Barta bounds for the odd (0,4) level of charges 1 and 1 in a plane at R = 20

An electron in ℝ² has H = −½Δ − 1/r_A − 1/r_B in atomic units, with A and B fixed 20 apart. With ξ = (r_A+r_B)/20 and η = (r_B−r_A)/20, the odd (0,4) state is y f(ξ)g(η), y being the coordinate across the axis, where f has no node and g has 4 nodes. We enclose its energy E without any integral.

Bounds are rounded outwards (lower ones down, upper ones up). Gaps come from the printed bounds.

For E = −(1/200)p², 2r_Ar_B(H−E) acts on fg as the sum of
X = −(ξ²−1)∂² − 3ξ∂ + p²(ξ²−1) − 40ξ and Y = −(1−η²)∂² + 3η∂ + p²(1−η²).
X's lowest eigenvalue α and Y's fifth β grow with p and cancel at this level, so α + β ≥ 0 at some p proves E ≥ −(1/200)p². Barta's inequality, applied between the nodes, keeps them within the ranges of Xf/f and Yg/g for trial functions with the right numbers of nodes. These ratios have poles unless Xf and Yg vanish at the nodes.

From below, take p = 5.5, t = (ξ−1)/(ξ+1) in [0,1), and f = (ξ+1)^(2.14) e^(−5.5ξ). Then Xf/f has the term (11×3.64 − 40)ξ ≥ 0.04, and the rest is −26.75 − 5.650t, which runs from −26.750 at t = 0 to −32.400 at 1. Adding the ξ term's 0.04, α ≥ −32.36.
Put g = (η+0.88)(η+0.44)(η−0.44)(η−0.88)exp(∫v dη) with v = ℓ + (η+0.88)(η+0.44)(η−0.44)(η−0.88)(0.2η), where ℓ ≈ 2.775η − 0.278η³ has the least degree that makes Yg vanish at −0.88, −0.44, 0.44 and 0.88. Then Yg/g = 30.25 − 30.25η² − (1−η²)(2.805 + 6.453η² − 1.643η⁴ + 1.344η⁶ − 0.188η⁸ + 0.04η¹⁰) + 3η(2.805η − 0.471η³ + 0.2η⁵) − (−12.913 − 24.118η² + 4.595η⁴ − 1.6η⁶), the last bracket coming from differentiating the factor (η+0.88)(η+0.44)(η−0.44)(η−0.88). That is
40.358 − 1.365η² + 2.087η⁴ − 0.787η⁶ + 1.532η⁸ − 0.228η¹⁰ + 0.04η¹²,
whose turning and end values are 40.358 at η = 0, 40.124 at ±0.58 and 41.637 at ±1. So β ≥ 40.12, α + β ≥ 7.76, and E ≥ −(1/200)(5.5)² ≥ −0.152. Here and below, coefficients are shown rounded, but each step and value uses the exact ones.

From above, take p = 4, and f = (ξ+1)^(3.5) e^(−4ξ). Then Xf/f has the term (8×5 − 40)ξ = 0, and the rest is −33.25 − 14t, which runs from −33.250 at t = 0 to −47.250 at 1. So α ≤ −33.25.
Put g = (η+0.85)(η+0.37)(η−0.37)(η−0.85)exp(∫v dη) with v ≈ 1.548η − 0.346η³, which makes Yg vanish at −0.85, −0.37, 0.37 and 0.85. Then Yg/g = 16 − 16η² − (1−η²)(1.548 + 1.358η² − 1.073η⁴ + 0.120η⁶) + 3η(1.548η − 0.346η³) − (−17.377 − 13.967η² + 2.771η⁴)
= 31.829 + 2.802η² − 1.380η⁴ − 1.193η⁶ + 0.120η⁸,
whose turning and end values are 31.829 at η = 0, 32.772 at ±0.77 and 32.179 at ±1. So β ≤ 32.78, α + β ≤ −0.47, and E ≤ −(1/200)(4)² ≤ −0.0800.

At p = 5.5, β's floor 40.12 becomes 36.25 with the node ±0.44 at ±0.39, 36.87 with the node ±0.44 at ±0.49, 20.91 with the node ±0.88 at ±0.83, 26.32 with the node ±0.88 at ±0.93 and 40.02 without the coefficient 0.2. Without (ξ+1)^(2.14), Xf/f would fall like −23.5ξ and give no bound.

Tuning p, the nodes and the polynomials in the two exponents, of the listed degrees in t and η, gives these bounds on E. It starts from a fit to the finite-difference results below. The slack is how far the floors lie under α and β at the true p.
degrees | lower | upper | gap/(−E) | slack under α, β | time
0, 4 | −0.122 | −0.083 | 43% | 11, 0.02 | 80 ms
0, 6 | −0.122 | −0.083 | 43% | 11, 0.001 | 0.1 s
1, 8 | −0.0904 | −0.0884 | 2.2% | 0.04, 8×10⁻⁵ | 90 ms
1, 10 | −0.0904 | −0.0884 | 2.2% | 0.04, 2×10⁻⁶ | 0.1 s
2, 12 | −0.090199 | −0.090136 | 0.070% | 0.01, <10⁻⁶ | 0.1 s
3, 16 | −0.0901507 | −0.0901456 | 0.0057% | 0.0002, <10⁻⁶ | 0.2 s
4, 20 | −0.09015014 | −0.09014986 | 0.00031% | 5×10⁻⁵, <10⁻⁶ | 0.6 s

Finite differences, uncertified, give E ≈ −0.0901499 and α = −β ≈ −33.46, with g vanishing at η ≈ ±0.374 and ±0.854.